16 bosons on Haldane's sphere at 2l = 6 with gate-screened repulsion

N = 16 bosons share the 7 orbitals of one Landau level on a sphere, a finite shell with l = 3. That is the value 2l = (1/2) N − 2 of the Read–Rezayi ν = 2 state. With n_m the number of pairs of angular momentum 2l − m (m even), and Haldane's pseudopotentials V_m as coefficients,
H = 0.617 n₀ + 0.1028 n₂ + 0.0577 n₄ + 0.0473 n₆.
These are the rounded values for 1/r − 1/√(r² + 4) (in units of e²/εℓ) in the n = 0 Landau level, with r the chord in magnetic lengths ℓ and radius √3. There is no neutralizing background. Bound the ground-state energy E.

Bounds are rounded outwards (lower ones down, upper ones up), and the certificate's constant down. Gaps come from the printed numbers, and the shares of the excess are rounded to sum to 100%.

The 4 numbers n_m ≥ 0 sum to 120. Spread evenly over the pair states they give 39.78, the mean energy of all 74,613 states. The occupations 0800080 of the L_z orbitals give E ≤ 29.60. An unrestricted condensate (30 ms) gives E ≤ 30.62. The best vector in 2,137 occupation states (50 ms) gives E ≤ 26.87. Gaps to the best upper bound are given as shares of the 12.91 gained below that mean.

Minimizing ⟨H⟩ over mean n_m, under conditions that every state obeys, bounds E from below. The rank-k density multipole has the square G_k = 16 + 2 Σ R_k(m) n_m ≥ 0, where the 6j symbol in R_k(m) = 7(−1)^m{3 3 6−m; 3 3 k} makes it a polynomial in x = (6 − m)(7 − m)/24 − 1: R₁ = x, R₂ = (24 x² + x − 8)/15.
With G₁ alone, the minimum 19.06 has n₀ = 144/11 and n₂ ≈ 106.91, where R₁ ≈ 0.750, −0.167 and G₁ = 0. Dually, with rounded multipliers, every V_m ≥ 0.1962 + 0.5609 R₁, and Σ R_k n_m ≥ −8, so E ≥ 120·0.1962 − 8·0.5609 ≥ 19.05.
With G₁ and G₂ alone, the minimum 26.12 has n₀ ≈ 28.68, n₂ = 816/11 and n₆ = 120/7, where R₂ ≈ 0.417, −0.500, 1.000 and G₁ = G₂ = 0. Dually, again with rounded multipliers, every V_m ≥ 0.2551 + 0.3844 R₁ + 0.1766 R₂, so E ≥ 120·0.2551 − 8·0.5610 ≥ 26.12.
Each row gives the bound, and the multipole that its minimum violates most, both from unrounded n_m.
conditions | E ≥ | gap | worst multipole | time
G_k, k ≤ 1 | 19.06 | 60% | G₂ = −80 | <1 ms
G_k, k ≤ 2 | 26.12 | 5.8% | all ≥ 0 | <1 ms
Onsager's choice, subtracting the potential's own multipole expansion, gives 23.68 (gap 25%).

A rounded certificate for the full linear program subtracts
0.192 G₁ + 0.088 G₂
from H, leaving the constant −4.48000 and pair energies ≥ 0.25480. So E ≥ 120·0.25480 − 4.48000 ≥ 26.09. The best trial state's excess of 0.78 over that sits, by unrounded values, in G₂ (67%), n₄ (28%) and n₀ (4%), with the other 1% in smaller terms. The unrounded certificate, which isn't printed, proves the stronger 26.12.

In all, 26.12 ≤ E ≤ 26.87, with the lower bound from the unrounded certificate.

The mean n_m at each optimum, and the structure factor from all the unrounded n_m (uncertified):
m | x | spread evenly | linear program | best trial
0 | 0.75 | 55.71 | 28.68 | 30.39
2 | −0.17 | 38.57 | 74.18 | 68.72
4 | −0.75 | 21.43 | 0 | 6.20
6 | −1.00 | 4.29 | 17.14 | 14.69
G_k/16 for k = 1, …, 6, linear program: 0, 0, 1.00, 7.85, 1.27, 3.57.
Best trial: 0.00, 0.37, 1.36, 6.83, 1.73, 3.55.

Adding ⟨H⟩ ≤ 26.87 and extremizing each quantity proves that every ground state has 28.67 ≤ ⟨n₀⟩ ≤ 30.61, 63.77 ≤ ⟨n₂⟩ ≤ 74.19, 68.93 ≤ ⟨G₄⟩ ≤ 125.96 and G₁ ≤ 3.86. As L(L + 1) = 12 G₁, its angular momentum is L ≤ 6, out of a possible 48.